The low levels of He₄H₂⁹⁺ as a piece of the face-centred cubic lattice

Nuclei 1–6, of charges 2, 2, 2, 2, 1, 1, are fixed at (0,1,0), (0,1,2), (1,0,0), (1,0,2), (1,1,1) and (2,2,1), in units of 0.8/√2. An electron in ℝ³, at distances r₁, …, r₆ from them, has H = −½Δ − 2/r₁ − 2/r₂ − 2/r₃ − 2/r₄ − 1/r₅ − 1/r₆ in atomic units. Which levels lie below −5.445, and in what order?

Bounds are rounded outwards (lower ones down, upper ones up). Gaps come from the printed bounds.

The point group C₂v makes the sites within {1–4} equivalent. Its 4 symmetry sectors are named here by a function that belongs to each, about the centroid, (s) being the invariant one. The second level of (s) is called 2(s). One s orbital on each of the 6 sites spans 3×(s), (z), (x−y) and (z(x−y)), and the 18 p orbitals span 5×(s), 5×(z), 5×(x−y) and 3×(z(x−y)).

The table gives the distances Rᵢⱼ and, from their unrounded values, the potential of the other charges Zⱼ and ⟨H⟩ (rounded up) in each nucleus's own 1s orbital.
site | to 1 | to 2 | to 3 | to 4 | to 5 | to 6 | Σ Zⱼ/Rᵢⱼ | 1s energy
1 | 0 | 1.13 | 0.8 | 1.39 | 0.8 | 1.39 | 7.68 | −9.19
5 | 0.8 | 0.8 | 0.8 | 0.8 | 0 | 0.8 | 11.3 | −7.66
6 | 1.39 | 1.39 | 1.39 | 1.39 | 0.8 | 0 | 7.02 | −6.20

By Birman–Schwinger, the levels below −(3.3)²/2 are as many as the eigenvalues above 3.3 of Σ ZᵢPᵢₙ/n, where Zᵢ is site i's charge and Pᵢₙ projects on its shell n of Sturmians (hydrogen orbitals with exponent 3.3) in the inner product of −½Δ + 5.445. Past shell N, replacing 1/n by 0 can only lower that count, and by 1/(N+1) only raise it. The larger count is finite once 10/(N+1) < 3.3, from N = 3 on. Interval arithmetic gives these numbers of levels in each sector, and of states in all:
N | (s) | (z) | (x−y) | (z(x−y)) | states | time
2 | ≥1 | ≥0 | ≥0 | ≥0 | ≥1 | 6 ms
3 | 2–4 | 1 | 1 | 0–1 | 4–7 | 20 ms
4 | 2–3 | 1 | 1 | 0–1 | 4–6 | 30 ms
6 | 3 | 1 | 1 | 1 | 6 | 70 ms
So exactly 6 states, not counting spin, lie below −5.445.

Moving the exponent from 3.3 until a count changes encloses each level E.
level | N=4 (0.1 s) | N=8 (0.6 s) | N=12 (8.3 s) | functions | last gap/(−E)
1(s) | [−11.38, −11.00] | [−11.287, −11.248] | [−11.277, −11.264] | 1056 | 0.1%
2(s) | [−7.35, −6.90] | [−7.276, −7.254] | [−7.2706, −7.2641] | 1056 | 0.09%
3(s) | [−5.79, −5.09] | [−5.669, −5.649] | [−5.6645, −5.6600] | 1056 | 0.08%
1(z) | [−9.29, −8.34] | [−9.082, −9.003] | [−9.061, −9.033] | 972 | 0.3%
1(x−y) | [−8.19, −7.39] | [−7.967, −7.894] | [−7.950, −7.928] | 972 | 0.3%
1(z(x−y)) | [−6.66, −4.73] | [−6.15, −5.99] | [−6.105, −6.059] | 900 | 0.8%
Of 12 pairs of levels in different sectors, these columns order 11, 12 and 12. N = 12 proves 1(s) < 1(z) < 1(x−y) < 2(s) < 1(z(x−y)) < 3(s).

The first excitation, to 1(z), costs between 2.20 and 2.25.

With all lengths times 2, N = 12 gives 1(s) in [−6.579, −6.544], 1(z) in [−6.098, −6.034], 1(x−y) in [−5.594, −5.519], 2(s) in [−4.999, −4.963], 1(z(x−y)) in [−5.30, −5.19] and 3(s) in [−4.304, −4.284]. So on the way 2(s) crosses 1(z(x−y)).